A lower bound from overlapping impurity models for an eight-site piece of the triangular lattice in the Hubbard model

The sites, with one orbital each, lie on a triangular grid:

 1   2   3
   4       5
     6   7   8

The 10 nearest-neighbour bonds are 1–2–3, 6–7–8, 1–4, 2–4, 3–5, 4–6, 5–7 and 5–8. The Hamiltonian is H = −t Σ hᵢⱼ + U Σ nᵢ↑nᵢ↓, where hᵢⱼ = Σσ (c†ᵢσ cⱼσ + h.c.) hops along a bond. Here t = 1 and U = 6, so energies are in units of t.

We bound E₀, the lowest energy of this finite lattice model with seven electrons, by writing H as small impurity models plus free electrons.

Bounds are rounded outwards (lower ones down, upper ones up). Gaps and their percentages come from the printed numbers.

The one-electron levels are −2.562, −2, −1, 0, 1 (twice), 1.562 and 2, so seven free electrons leave an open shell, with one in the orbital at 0. The best determinant found gives −4.170 and a Lanczos vector of spin 1/2 over 3920 determinants gives E₀ ≤ −5.743. The difference, 1.573, serves as the correlation energy.

Let P be the spin-summed density matrix of free electrons at a temperature τ. For τ = 0.7, the best of seven tried for single sites, the chemical potential is −0.20 and the occupations, each rounded from its full value, are 1.93, 1.86, 1.51, 0.86, 0.30 (×2), 0.15 and 0.08. In P, site i is tied to just one other orbital, its bath fᵢ ∝ Σ Pᵢⱼcⱼ over j ≠ i. Since 6n↑n↓ = 3(n − 1)² + 3(n − 1), we take from H, for each site, the two-orbital piece 3(nᵢ − 1)² − vΣσ(c†ᵢσfᵢσ + h.c.) + a(nᵢ − 1) + b(Σσ f†ᵢσfᵢσ − 1), with fᵢ normalized. What remains has no interaction, and the lowest energies of all the parts add up to a lower bound, although the fᵢ overlap. A piece's lowest energy is taken over all electron numbers. Below, fᵢ is row i of 100P, rounded and without its smallest entries, for the first of the equivalent sites; v, a and b are tuned; and the slack is the piece's mean in the symmetry-averaged trial state less its bound.

sites | fᵢ ∝ | v | a | b | energy ≥ | slack
1, 8 | 48c₂ + 48c₄ − 4c₅ − 4c₇ | 0.69 | 1.5 | −0.03 | −0.6364 | 0.221
2, 4, 5, 7 | 48c₁ + 46c₃ + 43c₄ − 8c₇ + 4c₅ − 4c₈ − 2c₆ | 0.76 | 1.48 | 0.07 | −0.7242 | 0.204
3, 6 | 46c₂ + 46c₅ − 10c₆ − 2c₄ − 2c₇ | 0.55 | 1.47 | 0.25 | −0.4074 | 0.175

The 8 pieces add up to at least −4.9844. H's one-body matrix less theirs has eigenvalues e = −2.206, −1.577, −1.570, −1.566, −1.561, −1.557, −1.408 and −1.136, and the remainder is Σ e(n − 1) over those orbitals, plus (U/2)(7 − 8) = −3. With 7 electrons Σ e(n − 1) is at least 0.308, so E₀ ≥ −3 + 0.308 − 4.9844 = −7.6764. The 8 pieces' slacks add up to 1.608, which is 83% of the 1.9334 between this and the upper bound.

With P unrounded, τ sets how far the baths reach. A piece can also be a bond with its baths (orthogonalized to it and each other), any one-body terms and tuned shares of U. Each bound is found and verified in about 0.07 s for sites and 0.3 s for bonds, and gaps are shares of the correlation energy.

τ | neighbours' share of Σ Pᵢⱼ², i ≠ j | E₀ ≥ from 8 sites | gap | E₀ ≥ from 10 bonds | gap
0.1 | 92% | −7.888 | 136% | −6.757 | 64%
0.2 | 93% | −7.874 | 135% | −6.755 | 64%
0.3 | 94% | −7.819 | 132% | −6.744 | 64%
0.5 | 97% | −7.697 | 124% | −6.682 | 60%
0.7 | 98% | −7.654 | 121% | −6.605 | 55%
1 | 99% | −7.667 | 122% | −6.522 | 50%
2 | 99.9% | −7.699 | 124% | −6.515 | 49%

At τ = 2, the 12 connected triples with their baths (up to six orbitals, 13 s) give E₀ ≥ −6.103, a gap of 23%. Without baths, the bounds and gaps are −11.089 (340%) for sites, −9.348 (229%) for bonds, −7.006 (80%) for triples and −6.313 (36%) for connected sets of four. At best, −6.103 ≤ E₀ ≤ −5.743. At other U, the best of those temperatures give:

U | best determinant | E₀ ≤ | τ | E₀ ≥ from sites | gap | τ | E₀ ≥ from bonds | gap
0.5 | −10.3742 | −10.3984 | 0.1 | −10.5931 | 805% | 0.1 | −10.4737 | 311%
1 | −9.632 | −9.729 | 0.1 | −10.114 | 397% | 0.1 | −9.892 | 168%
2 | −8.179 | −8.556 | 0.1 | −9.314 | 201% | 0.7 | −8.871 | 84%
4 | −5.624 | −6.828 | 0.5 | −8.281 | 121% | 1 | −7.375 | 45%
8 | −3.421 | −5.056 | 2 | −7.242 | 134% | 2 | −5.959 | 55%